Two bosons and an impurity in a one-dimensional trap

Two identical bosons A of mass 1 and an atom B of mass 1 move on a continuous line, each in a harmonic trap with ħ = ω = 1. Pairs repel by gδ(x − x′), with g(AA) = 5 and g(AB) = 10. E is the lowest level of odd parity of the internal motion, without the centre of mass's ½.

Bounds are rounded outwards (lower ones down, upper ones up). Gaps come from the printed numbers.

In mass-scaled coordinates this is a plane oscillator, where a pair of reduced mass μ makes a δ line of strength γ = g√μ: 5√(1/2) = 3.5355 for AA and 10√(1/2) = 7.0711 for AB. Each ordering fills a wedge of angle φ, with cos²φ = (1/2) × (1/2)/1² = 1/4 (60.00°) for AAB and cos²φ = (1/2) × (1/2)/1² = 1/4 (60.00°) for ABA. Free levels are 2, 4, 4, 6, 6, 6, 8, 8, …, and hard cores on all three pairs give 1 + 180°/60.00° in AAB, so 2 ≤ E ≤ 4.

In the free state with (1, 0) quanta along and across AA, √π V = 3.5355 + 2 × 7.0711 × 1/4 ≈ 7.071, so first order estimates 2 + 7.071/√π = 5.989, beyond even the hard-core value.

Weinstein weakens each line by letting it act on only n Hermite modes. With G their free resolvent, each negative eigenvalue of 1/γ + G(ε) is a level lifted above ε. Take ε = 3.3 and the mode x exp(−x²/2), which leaves 1.8 for the motion across. On one line G = Γ(−0.65)/2Γ(−0.15) = 0.2641. Between lines whose directions differ by θ, √π G = Σⱼ C(2j, j) 4⁻ʲ cos²ʲ⁻¹θ (cos²θ − 2j sin²θ)/(2j + 2 − ε):
AA and AB, θ = 60.00°: √(1/4) × [−1/1.3 − (5/8)/0.7 − (33/128)/2.7 − (85/1024)/4.7 − 0.0246/6.7 + …], so the whole series gives G = −0.5021
AB and the other AB, θ = 180° − 60.00°: −√(1/4) × [−1/1.3 − (5/8)/0.7 − (33/128)/2.7 − (85/1024)/4.7 − 0.0246/6.7 + …], so G = 0.5021.
On AA and the normalized sum of the AB modes (whose coupling to AA gains √2), 1/γ + G = [[0.2828 + 0.2641, −0.7101], [−0.7101, 0.1414 + 0.2641 + 0.5021]], with eigenvalues −0.0054 and 1.46. Of one free level under 3.3, none can stay, so E ≥ 3.3. At 3.35, [[0.596, −0.727], [−0.727, 0.969]] lifts zero of one, too few.

Rayleigh–Ritz with polynomials in each wedge's polar coordinates gives upper bounds. Gaps are relative to the shift from 2, about 1.43.
n | trial functions | lower | upper | gap | time
1 | hard cores | 3.30 | 4.00 | 49% | 70 ms
2 | 12 | 3.419 | 3.444 | 1.7% | 80 ms
4 | 40 | 3.42576 | 3.42645 | 0.048% | 90 ms
8 | 84 | 3.426352 | 3.426436 | 0.0059% | 0.12 s
16 | 180 | 3.426423 | 3.426436 | 0.00091% | 0.22 s
32 | 288 | 3.4264335 | 3.4264355 | 0.00014% | 0.52 s
So 3.4264335 ≤ E ≤ 3.4264355. Eight modes give 2.406 without AA (whose trial ⟨V⟩ is 0.351) and 2.726 without AB (whose trial ⟨V⟩ is 0.105).

The same methods enclose the other low levels of this symmetry.
level | free | bounds (lower at n = 8) | all cores hard
second | 4 | [5.33936, 5.33972] | 3 + 180°/60.00° ≈ 6.000 in AAB
third | 4 | [6.165182, 6.165185] | 1 + 360°/60.00° ≈ 7.000 in AAB
fourth | 6 | [6.765122, 6.765124] | 1 + 360°/60.00° ≈ 7.000 in ABA
fifth | 6 | [7.27070, 7.27165] | 5 + 180°/60.00° ≈ 8.000 in AAB
sixth | 6 | [8.097838, 8.097853] | 3 + 360°/60.00° ≈ 9.000 in AAB

Scaling all couplings:
g(AA), g(AB) | lower at n = 16 | upper
0.5, 1 | 2.3415222 | 2.3415226
2.5, 5 | 3.0689297 | 3.0689374
10, 20 | 3.684636 | 3.684649
50, 100 | 3.933301 | 3.933312